Proving Temple's hypothesis for ¹A₁, ³A₁ and ³B₂ in BeH₃⁵⁺ (75° rhombus, R = 1.25 bohr)

Two electrons move in the continuum around fixed nuclei: Be, H(1), H(2) and H(3) go round a rhombus of side R, whose angle at Be is 75°, where R = 1.25. In atomic units Ĥ = h₁ + h₂ + 1/r₁₂, with h = −∇²/2 − 4/r_Be − 1/r_H(1) − 1/r_H(2) − 1/r_H(3). Energies omit the nuclear repulsion, 2·1/1.25 + 2·4/1.25 + 1/1.522 + 4/1.983 ≈ 10.674. The point group is C2v, with Be at (0, 0, 0.57), H(1) at (0, 0.76, −0.43), H(2) at (0, 0, −1.42) and H(3) at (0, −0.76, −0.43). In each of the sectors ¹A₁ (totally symmetric), ³A₁ and ³B₂ (transforming like y), the levels are E₀ ≤ E₁ ≤ …, with each multiplet counted once. How much repulsion must a bound on E₁ keep for Temple's inequality to bound E₀?

Bounds are rounded outwards (lower ones and ρ down, upper ones up). Gaps and widths come from the printed numbers, and the gaps are rounded up.

For a normalized ψ of K symmetrized correlated Gaussians, λ = ⟨Ĥ⟩ is an upper bound and r = (Ĥ − λ)ψ is the residual. If λ < ρ ≤ E₁, then (Ĥ − E₀)(Ĥ − ρ) ≥ 0, which gives Temple's E₀ ≥ λ − ‖r‖²/(ρ − λ). Even with half its kinetic energy, h is certified to stay above −19.8. So with T the electrons' kinetic energy and any s > 0, Ĥ + c ≥ (T + s)/2 for c = 39.6 + s/2. Dividing the product by Ĥ + c discounts the residual's short wavelengths, and gives the weighted bound E₀ ≥ λ − μ(ρ + c)/(ρ − λ) for a certified μ ≥ 2⟨r|(T + s)⁻¹|r⟩. Both norms are rounded up far enough to cover the rounding of λ.

The states of h below −1.17 are counted by the eigenvalues above 1 of its Birman–Schwinger kernel. Expanding that in 2024 Sturmians, with a bound on the rest, shows that eigenvalue number 30 is at most 0.977, so there are only 29: 12×a₁ + 7×b₂ + 7×b₁ + 3×a₂. Gaussian orbitals |i⟩ approximate those, and 6×a₁ + 2×b₂ + 2×b₁ + a₂ more, marked °, allow for correlation. Bounds on their residuals prove h ≥ Σ eᵢ|i⟩⟨i| − 1.17(1 − P), where P projects on all 40. These are the main ones used below, with their radius about the centre of charge, their mean inverse distance from each kind of centre (which shows where they sit) and their e:

orbital | √⟨r²⟩ | ⟨1/r_Be⟩ | ⟨1/r_H(1)⟩ | ⟨1/r_H(2)⟩ | e
1a₁ | 0.696 | 3.99 | 0.81 | 0.51 | −10.128
2a₁ | 1.04 | 1.04 | 1.19 | 0.94 | −4.988
1b₂ | 1.18 | 1.01 | 1.05 | 0.59 | −4.254
3a₁ | 1.6 | 1.10 | 0.56 | 0.39 | −3.434
4a₁ | 1.6 | 0.76 | 0.77 | 1.31 | −3.152
2b₂ | 1.6 | 0.79 | 0.82 | 0.63 | −2.796
5a₁ | 2.0 | 0.64 | 0.66 | 0.50 | −2.381
3b₂ | 2.5 | 0.54 | 0.53 | 0.40 | −2.112
7a₁ | 3.1 | 0.54 | 0.37 | 0.29 | −1.796
8a₁ | 2.4 | 0.55 | 0.54 | 0.62 | −1.725
4b₂ | 2.6 | 0.47 | 0.49 | 0.52 | −1.632
5b₂ | 3.2 | 0.43 | 0.43 | 0.36 | −1.526
13a₁° | 1.9 | 1.71 | 0.69 | 0.47 | −0.894
14a₁° | 1.6 | 1.90 | 0.84 | 0.74 | −0.742
8b₂° | 1.9 | 1.20 | 1.16 | 0.58 | −0.551
17a₁° | 2.0 | 2.01 | 0.96 | 0.84 | −0.173
9b₂° | 2.1 | 1.38 | 0.88 | 0.49 | −0.154

Without repulsion a configuration has its bare energy, the sum of its e. A state with an electron outside P is only known to lie above −10.128 − 1.17 = −11.298, a ceiling on every bound from these orbitals. Bazley's projection restores part of the repulsion: by Cauchy–Schwarz, 1/r₁₂ is at least the operator that is (Q r₁₂ Q)⁻¹ on a set Q of configurations and 0 elsewhere, so that replacement lowers every level. A bound is set either by an eigenvalue of the matrix inside Q or by something left outside. Q starts from the lowest two configurations. Each later step adds the lowest one outside if that holds the bound down, and otherwise the one that gains most at that step. The first few give a certificate: with their bare energies D on a diagonal and a rounded matrix M ≥ Q r₁₂ Q, completing squares in D + M⁻¹ − x leaves as many negative ones as there are eigenvalues below x. That is done with the exact M⁻¹ and shown rounded, without terms under 0.0005, and rounding M and x can leave it a little below the table's row for the same configurations. The conclusions use each table's last row, and not these short certificates. Each table also shows how far below λ the two bounds on E₀ fall with that ρ, rounded up.

¹A₁ has 18·19/2 (a₁⊗a₁) + 9·10/2 (b₂⊗b₂) + 9·10/2 (b₁⊗b₁) + 4·5/2 (a₂⊗a₂) = 271 configurations. With K = 128 (12 s), λ = −17.9101306, ‖r‖² = 1.17, s = 10, c = 44.6 and μ = 3.57×10⁻⁶.

added to Q | its bare energy | ρ set by | ρ | ρ − λ | Temple gap | weighted gap
nothing |  | 1a₁ 2a₁ | −15.116 | 2.7941306 | 0.419 | 0.0000377
(1a₁)² | −10.128 − 10.128 = −20.256 | 1a₁ 2a₁ | −15.116 | 2.7941306 | 0.419 | 0.0000377
1a₁ 2a₁ | −10.128 − 4.988 = −15.116 | Q's matrix | −14.318 | 3.5921306 | 0.326 | 0.0000301
1a₁ 4a₁ | −10.128 − 3.152 = −13.280 | Q's matrix | −14.285 | 3.6251306 | 0.323 | 0.0000299
1a₁ 5a₁ | −10.128 − 2.381 = −12.509 | Q's matrix | −14.278 | 3.6321306 | 0.323 | 0.0000299
1a₁ 14a₁° | −10.128 − 0.742 = −10.870 | Q's matrix | −14.272 | 3.6381306 | 0.322 | 0.0000298
1a₁ 8a₁ | −10.128 − 1.725 = −11.853 | Q's matrix | −14.263 | 3.6471306 | 0.321 | 0.0000297
all 271 |  | Q's matrix | −14.194 | 3.7161306 | 0.315 | 0.0000293

Dropping the repulsion already gives ρ > λ. For the first three, with x = −14.286:

rows of M | rows of M⁻¹, to four decimals | diagonal of D + M⁻¹ − x
0.551  −0.118  −0.052 | 1.8653  0.1959  0.0899 | −4.1047
−0.118  1.290  −0.362 | 0.1959  0.8404  0.1684 | 0.0104
−0.052  −0.362  1.867 | 0.0899  0.1684  0.5708 | 1.5768

The quadratic form is about −4.105(v₁ − 0.048v₂ − 0.022v₃)² + 1.579(v₃ + 0.109v₂)² + 0.0008v₂². Outside Q nothing is below 1a₁ 3a₁ at −13.562, so E₁ ≥ −14.286, against the table's −14.285.

³A₁ has 18·17/2 (a₁⊗a₁) + 9·8/2 (b₂⊗b₂) + 9·8/2 (b₁⊗b₁) + 4·3/2 (a₂⊗a₂) = 231 configurations. With K = 256 (44 s), λ = −14.280825, ‖r‖² = 0.895, s = 10, c = 44.6 and μ = 7.19×10⁻⁶.

added to Q | its bare energy | ρ set by | ρ | ρ − λ | Temple gap | weighted gap
nothing |  | 1a₁ 3a₁ | −13.562 | 0.718825 | 1.25 | 0.000311
1a₁ 2a₁ | −10.128 − 4.988 = −15.116 | 1a₁ 3a₁ | −13.562 | 0.718825 | 1.25 | 0.000311
1a₁ 3a₁ | −10.128 − 3.434 = −13.562 | 1a₁ 4a₁ | −13.280 | 1.000825 | 0.895 | 0.000226
1a₁ 4a₁ | −10.128 − 3.152 = −13.280 | Q's matrix | −12.823 | 1.457825 | 0.614 | 0.000157
1a₁ 7a₁ | −10.128 − 1.796 = −11.924 | Q's matrix | −12.806 | 1.474825 | 0.607 | 0.000156
1a₁ 13a₁° | −10.128 − 0.894 = −11.022 | Q's matrix | −12.791 | 1.489825 | 0.601 | 0.000154
1a₁ 17a₁° | −10.128 − 0.173 = −10.301 | Q's matrix | −12.787 | 1.493825 | 0.600 | 0.000154
all 231 |  | Q's matrix | −12.755 | 1.525825 | 0.587 | 0.000151

Dropping the repulsion already gives ρ > λ. For the first three, with x = −12.825:

rows of M | rows of M⁻¹, to four decimals | diagonal of D + M⁻¹ − x
1.349  −0.087  −0.326 | 0.7772  0.0524  0.1347 | −1.5138
−0.087  1.355  −0.025 | 0.0524  0.7417  0.0188 | 0.0047
−0.326  −0.025  1.891 | 0.1347  0.0188  0.5523 | 0.0973

The quadratic form is about −1.514(v₁ − 0.035v₂ − 0.089v₃)² + 0.109(v₃ + 0.215v₂)² + 0.0015v₂². Outside Q nothing is below 1a₁ 5a₁ at −12.509, so E₁ ≥ −12.825, against the table's −12.823.

³B₂ has 18·9 (a₁⊗b₂) + 9·4 (b₁⊗a₂) = 198 configurations. With K = 256 (46 s), λ = −13.493849, ‖r‖² = 0.899, s = 10, c = 44.6 and μ = 7.74×10⁻⁶.

added to Q | its bare energy | ρ set by | ρ | ρ − λ | Temple gap | weighted gap
nothing |  | 1a₁ 2b₂ | −12.924 | 0.569849 | 1.58 | 0.000431
1a₁ 1b₂ | −10.128 − 4.254 = −14.382 | 1a₁ 2b₂ | −12.924 | 0.569849 | 1.58 | 0.000431
1a₁ 2b₂ | −10.128 − 2.796 = −12.924 | Q's matrix | −12.296 | 1.197849 | 0.751 | 0.000209
1a₁ 4b₂ | −10.128 − 1.632 = −11.760 | Q's matrix | −12.283 | 1.210849 | 0.743 | 0.000207
1a₁ 8b₂° | −10.128 − 0.551 = −10.679 | Q's matrix | −12.268 | 1.225849 | 0.734 | 0.000205
1a₁ 5b₂ | −10.128 − 1.526 = −11.654 | Q's matrix | −12.255 | 1.238849 | 0.726 | 0.000203
1a₁ 9b₂° | −10.128 − 0.154 = −10.282 | Q's matrix | −12.252 | 1.241849 | 0.724 | 0.000202
all 198 |  | Q's matrix | −12.235 | 1.258849 | 0.715 | 0.000199

Dropping the repulsion already gives ρ > λ. For the first three, with x = −12.284:

rows of M | rows of M⁻¹, to four decimals | diagonal of D + M⁻¹ − x
1.274  −0.227  −0.026 | 0.8061  0.1160  0.0239 | −1.2919
−0.227  1.656  −0.379 | 0.1160  0.6404  0.0903 | 0.0004
−0.026  −0.379  2.721 | 0.0239  0.0903  0.3803 | 0.9043

The quadratic form is about −1.292(v₁ − 0.090v₂ − 0.018v₃)² + 0.905(v₃ + 0.102v₂)² + 0.0014v₂². Outside Q nothing is below 1a₁ 3b₂ at −12.240, so E₁ ≥ −12.284, against the table's −12.283.

Below, E₀ is enclosed by λ and the smallest gap. Separate Ritz calculations bound E₁ from above. The width of E₀'s enclosure is given relative to the ionization energy (the ion's ground energy, from a separate trial function, less this level's upper bound: −10.120 + 17.910 = 7.790 for ¹A₁, −10.120 + 14.280 = 4.160 for ³A₁, −10.120 + 13.493 = 3.373 for ³B₂).

sector | leading configurations of E₀ → E₁ (uncertified) | E₀ | width | E₁ | E₁ − E₀
¹A₁ | (1a₁)² (98%) → 1a₁ 2a₁ (95%) | [−17.9101599, −17.9101306] | 0.00038% | [−14.194, −14.142] | [3.716, 3.769]
³A₁ | 1a₁ 2a₁ (98%) → 1a₁ 3a₁ (86%) | [−14.280976, −14.280825] | 0.0036% | [−12.755, −12.728] | [1.525, 1.553]
³B₂ | 1a₁ 1b₂ (97%) → 1a₁ 2b₂ (95%) | [−13.494048, −13.493849] | 0.0059% | [−12.235, −12.202] | [1.258, 1.293]

The second Ritz value of ψ's Gaussians, −14.112 in ¹A₁ and −12.723 in ³A₁, is above E₁ and would be a false ρ. The lowest triplet is ³A₁, as the same methods give ³B₂ ≥ −13.494048, ³B₁ ≥ −13.095 and ³A₂ ≥ −11.878.